Two qubits with ZZ coupling, and one mode with transverse coupling

With Pauli matrices X, Y, Z and an untruncated oscillator a, in units of a's quantum,
H = 0.5(Z₁ + Z₂) + Z₁Z₂ + a†a + 0.4X₁(a + a†).
Bound the ground energy E from below, by sums of squares and by constraints on the ground state's moments.

Bounds are rounded outwards (lower ones down, upper ones up). Gaps and percentages come from the printed numbers, unless stated otherwise.

H is real and commutes with Z₂ and Z₁(−1)^(a†a). A Ritz state with up to 6 quanta gives E ≤ −1.08332732, which is S ≈ 0.0833 below the uncoupled level at −1.000. Dropping the square A†A with A = 0.4X₁ + a leaves −0.16 + 0.5(Z₁ + Z₂) + Z₁Z₂, so E ≥ −1.1600, a gap of 0.92 S.

Any other squares A†A may be dropped too, if what remains acts on the qubits alone. Letting A combine a, a† and qubit operators of the same symmetry gives −1.0869, closing 95% of that gap. Further terms in A, the best pair first, with the runners-up in brackets:
Z₁Z₂a and Z₁Z₂a†: −1.08348, 99.8% closed (in their place, the pair with Z₁a would reach about −1.08393 and that with Z₂a −1.08687).

Pruned and rounded, such a certificate is H = R + Σ Qᵢⱼvᵢ†vⱼ, with Q positive semidefinite and given by its lower triangle:
v = (X₁, iY₁Z₂, a, a†),
Q = [0.322; −0.25, 0.228; 0.309, −0.09, 0.962; 0.091, −0.09, 0, 0.038].
Expanding reproduces H's terms with oscillators, here up to adjoints:
X₁a: 0.309 + 0.091 = 0.4
a†a: 0.962 + 0.038 = 1
iY₁Z₂a: 0.09 − 0.09 = 0
What remains is R = −0.588 + 0.5(Z₁ + Z₂) + 0.5Z₁Z₂, whose lowest eigenvalue gives E ≥ −1.088. This short version closes 94% of the first gap.

Allowing every A that is linear in the oscillator is the same as minimizing ⟨H⟩ over moments of degree 2 with all ⟨A†A⟩ ≥ 0, and gives −1.08348. An eigenstate also has ⟨[H, O]⟩ = 0, which that optimum violates. Of the most violated cases, these four gain most, with shares from unrounded bounds:
[H, X₁Z₂a] = −0.4Z₂ + 2iY₁a − X₁Z₂a + iY₁Z₂a has the mean −0.0014. Imposed alone, it closes under 1% of what is left.
[H, X₁a] = −0.4 − X₁a + iY₁a + 2iY₁Z₂a has the mean 0.0014. Imposed alone, it closes under 1% of what is left.
[H, iY₁a] = −0.4Z₁ + X₁a − iY₁a + 2X₁Z₂a − 0.8(Z₁a² + Z₁a†a) has the mean −0.0014. Imposed alone, it closes under 1% of what is left.
[H, iY₁Z₂a] = −0.4Z₁Z₂ + 2X₁a + X₁Z₂a − iY₁Z₂a − 0.8(Z₁Z₂a² + Z₁Z₂a†a) has the mean 0.0014. Imposed alone, it closes under 1% of what is left.
A ground state has ⟨O†[H, O]⟩ ≥ 0 as well, since O cannot lower its energy. One case limits the fourth moment:
O = a²: ⟨0.8X₁a†²a + 2a†²a²⟩ ≤ 0.

In the table O runs over the products whose commutator fits the degree, and ⟨Oᵢ†[H, Oⱼ]⟩ is a positive matrix.
constraints | moments | lower bound | gap/S | time
degree 2: squares | 15 | −1.08348 | 0.0018 | 10 ms
and [H, O] | 15 | −1.08344 | 0.0014 | 10 ms
and O†[H, O] | 15 | −1.08344 | 0.0014 | 40 ms
degree 4: squares alone | 35 | −1.08348 | 0.0018 | 30 ms
and O†[H, O] for O = a² | 35 | −1.08332749 | 2.0e-6 | 30 ms
and [H, O] | 35 | −1.08332746 | 1.7e-6 | 30 ms
and O†[H, O] | 35 | −1.08332734* | 2.4e-7 | 60 ms
*Proved, but the solver was too inaccurate to tell whether these constraints give more.
Squares of degree 4 alone gain nothing, as their quartic terms cannot cancel. The solver's residuals are bounded with the ground state's ‖aᵏψ‖ ≤ 0.4ᵏ, which follows from taking those powers for O. Maximizing ⟨H⟩ under the last row's constraints gives E ≤ −1.0833273 with no trial state.

With ⟨H⟩ held below the Ritz bound, the sixth row encloses these moments of the equal mixture of ground states:
moment | first row's optimum (uncertified) | proved
⟨Z₁⟩ | 0.917 | [0.9168, 0.9169]
⟨Z₂⟩ | −1.000 | [−1.0000, −0.9999]
⟨Z₁Z₂⟩ | −0.917 | [−0.9169, −0.9168]
⟨X₁a⟩ | −0.218 | [−0.2170, −0.2169]
⟨a²⟩ | 0.087 | [0.0867, 0.0868]
⟨a†a⟩ | 0.049 | [0.0486, 0.0487]